Gap of a frustration-free condensate with 3 modes

N bosons with annihilators a, b, c have the Hamiltonian H/N, where H = B₁†B₁ + B₂†B₂ + B₃†B₃ + B₄†B₄ and
B₁ = a² − b²
B₂ = ab − ac
B₃ = ab − bc
B₄ = b² − c²
Bound the least nonzero level Δ as N → ∞.

All bounds are rounded outwards (lower ones down, upper ones up). The percentage width comes from the printed bounds.

H is a sum of positive terms hᵢⱼ, one for each pair of particles. On monomials in the creation operators it acts by differentiation, and is an integer matrix. Two particles: H = [[2,−2,0], [−2,4,−2], [0,−2,2]] on a²,b²,c²; H = [[2,−1,−1], [−1,1,0], [−1,0,1]] on ab,ac,bc. So a pair term has norm 6.

Upper bounds. A condensate φ on which every B vanishes has zero energy. Move one boson to an eigenvector of the weighted sum of ∇B∇Bᵀ/|φ|². That state is an eigenstate of H/N up to an error of order 1/√N, so each nonzero eigenvalue x is at least Δ. For example, by amplitudes a:b:c,
1:1:1 has [[5,−4,−1], [−4,9,−5], [−1,−5,6]]/3, x(3x² − 20x + 29) = 0, so Δ ≤ (10 − √13)/3 ≤ 2.13149.

Lower bounds. H² sums products of pair terms that coincide (≥ 0), share one particle (T) or are disjoint (R ≥ 0). If T + tR ≥ κH for n particles and some fixed t, averaging over the n-subsets of N particles gives T + tR(n − 3)/(N − 3) ≥ κH(N − 2)/(n − 2). For large N the left side is at most H², so Δ ≥ κ/(n − 2). For n = 3, κ is the least generalized eigenvalue away from the zero mode. On the class of connected states on which H acts:
a³,a²b,a²c,ab²,abc,ac²,b³,b²c,bc²,c³: H = [[6,0,0,−2,0,0,0,0,0,0], [0,6,−2,0,−1,0,−6,0,0,0], [0,−2,4,0,0,0,0,−2,0,0], [−6,0,0,8,−1,−2,0,−2,0,0], [0,−2,0,−2,4,−2,0,0,−2,0], [0,0,0,−2,−1,4,0,0,0,0], [0,−2,0,0,0,0,12,0,−2,0], [0,0,−2,−2,0,0,0,6,0,−6], [0,0,0,0,−1,0,−6,0,4,0], [0,0,0,0,0,0,0,−2,0,6]], T = [[24,0,0,−16,2,0,0,4,0,0], [0,34,−14,2,−7,2,−72,4,10,0], [0,−14,12,4,1,0,12,−8,0,0], [−48,2,4,50,−7,−10,0,−22,2,12], [12,−14,2,−14,14,−6,24,2,−10,0], [0,2,0,−10,−3,10,0,4,0,0], [0,−24,4,0,4,0,96,0,−20,0], [12,4,−8,−22,1,4,0,28,0,−36], [0,10,0,2,−5,0,−60,0,18,0], [0,0,0,4,0,0,0,−12,0,24]], 53κ⁹ − 1616κ⁸ + 19763κ⁷ − 124587κ⁶ + 429334κ⁵ − 764449κ⁴ + 487666κ³ + 309152κ² − 382592κ − 45056 = 0, κ = −0.6531
That proves nothing.

Lower bounds on Δ as n grows. Knabe's version uses only the n-particle gap ε and the pair term's norm, and the other columns are κ/(n − 2):
n | largest matrix | gap ε of H ≥ | Knabe (ε − 6)/(n − 2) | t = 0 | t = 1 | t = 100 | seconds
3 | 10 | 1.577 | none | fails (≈ −0.65) | fails (≈ −0.65) | fails (≈ −0.65) | 0.01
4 | 15 | 3.613 | none | fails (≈ −0.20) | 0.772 | 2.1259 | 0.02
5 | 21 | 6.284 | 0.0946 | 0.596 | 1.55 | 2.1290 | 0.02
7 | 36 | 12.61 | 1.322 | 0.985 | 2.053 | 2.1303 | 0.02
10 | 66 | 19.02 | 1.6275 | 1.13 | 2.084 | 2.13082 | 0.04
15 | 136 | 29.69 | 1.82 | 1.21 | 2.103 | 2.13109 | 0.08
25 | 351 | 51.01 | 1.95 | 1.27 | 2.115 | 2.13127 | 0.5

So 2.13127 ≤ Δ ≤ 2.13149, a width of 0.010% of the upper bound. A worst state (uncertified) at n = 25, t = 100 has mean composition 34:32:34%, against 33:33:33% (100% in all before rounding) for the best condensate above.